A two-dimensional donor in a quarter disc with a harmonic potential and a Robin wall: Temple and Lehmann bounds

In effective atomic units, H = −½∇² − 1/r + 0.00125r² acts in the 2D continuum region r < 8, 0 < φ < π/2, with ∂ψ/∂r = −½ψ at r = 8 and ψ = 0 on the flat part of the boundary. Enclose E, the lowest level with the angular factor sin 2φ. Levels are counted within that sector.

Bounds, including intermediate ones, are rounded outwards (lower ones down, upper ones up). Gaps and percentages come from the printed numbers.

If E < ρ ≤ E₂, the second level, then (H − E)(H − ρ) ≥ 0. That gives Temple's E ≥ ⟨H⟩ − variance/(ρ − ⟨H⟩) whenever ⟨H⟩ < ρ. A polynomial with one node whose local energy Hψ/ψ is proved to exceed 0.193 shows that E₂ does too. Rounding down, take ρ = 0.19.

The angular factor is an eigenfunction of the angular Laplacian with eigenvalue −4. Put r = 8x and write the radial function as r² f(x). On 0 < x < 1,
  Hf = [−25x f″ − 125f′ − (400 − 256x³)f]/(3200x).
The measure is x⁵ dx, and f needs f′(1) = −6f(1). The first three basis functions are
  f₁ = 7 − 6x,  Hf₁ = −(41/64)/x + 3/4 + (14/25)x² − (12/25)x³
  f₂ = 8x − 7x²,  Hf₂ = −(5/16)/x − 11/32 + (7/8)x + (16/25)x³ − (14/25)x⁴
  f₃ = 9x² − 8x³,  Hf₃ = −27/32 + (3/16)x + x² + (18/25)x⁴ − (16/25)x⁵
i, j | ⟨fᵢ, fⱼ⟩ | ⟨fᵢ, Hfⱼ⟩ | ⟨Hfᵢ, Hfⱼ⟩
1, 1 | 2/3 | 607/84000 | 2942647/563200000
1, 2 | 13/24 | 80851/5544000 | ≈0.00650869786
2, 2 | 41/90 | 495037/22176000 | 4667837/549120000
1, 3 | 163/360 | 379/21000 | ≈0.00740906645
2, 3 | 43/110 | 1506949/57657600 | ≈0.0101087839
3, 3 | 113/330 | 195837/6406400 | ≈0.0125294545

Alone, f₁ has ⟨H⟩ = 607/56000 ≈ 0.0108 and variance 0.007720. Subtracting 0.007720/0.1792 ≈ 0.0431 gives E ≥ −0.0323.
The 2×2 secular equation ε² − 0.230580ε − 0.00498673 ≈ 0 has roots −0.019908 and 0.25049 (rounded up), so E ≤ −0.019908. Lehmann's vector, which maximizes the Temple bound, is near
  f = 2f₁ − f₂ = 14 − 20x + 7x²,
  Hf = −(31/32)/x + 59/32 − (7/8)x + (28/25)x² − (8/5)x³ + (14/25)x⁴,
with ⟨H⟩ ≈ −0.0074 and variance 0.003466. Subtracting 0.003466/0.1974 ≈ 0.0176 gives E ≥ −0.0250.
The 3×3 secular equation ε³ − 0.851911ε² + 0.111540ε + 0.00318147 ≈ 0 has roots −0.023999, 0.19456 and 0.68136 (rounded up), so E ≤ −0.023999. Lehmann's vector is near
  f = 7f₁ − 7f₂ + 2f₃ = 49 − 98x + 67x² − 16x³,
  Hf = −(147/64)/x + 191/32 − (23/4)x + (148/25)x² − (196/25)x³ + (134/25)x⁴ − (32/25)x⁵,
with ⟨H⟩ ≈ −0.017069 and variance 0.0015499. Subtracting 0.0015499/0.20707 ≈ 0.007485 gives E ≥ −0.02456.

More polynomials close the gap, which is given relative to Δ = E₂ − E ≈ 0.217:
functions | Ritz upper | Temple with Ritz's vector | Lehmann lower | gap/Δ | seconds
1 | 0.011 | −0.033 | −0.033 | 0.20 | 0.002
2 | −0.0199 | −0.0318 | −0.0246 | 0.022 | 0.002
3 | −0.02399 | −0.02516 | −0.02455 | 0.0026 | 0.003
4 | −0.024184 | −0.024213 | −0.024204 | 9.2e-5 | 0.004
6 | −0.024186546 | −0.024186570 | −0.024186566 | 9.2e-8 | 0.009

At ρ = 0.19, raising the lower bound from −0.02455 to −0.024186566 closes 65% of the 3-function gap.

The sector's lowest level of H + g/r is concave in g, with slope ⟨1/r⟩. Local-energy bounds put it above −0.0218785 at g = 0.01, above −0.0265014 at g = −0.01 and below −0.0241865 at g = 0. The two chords give 0.23080 ≤ ⟨1/r⟩ ≤ 0.23149.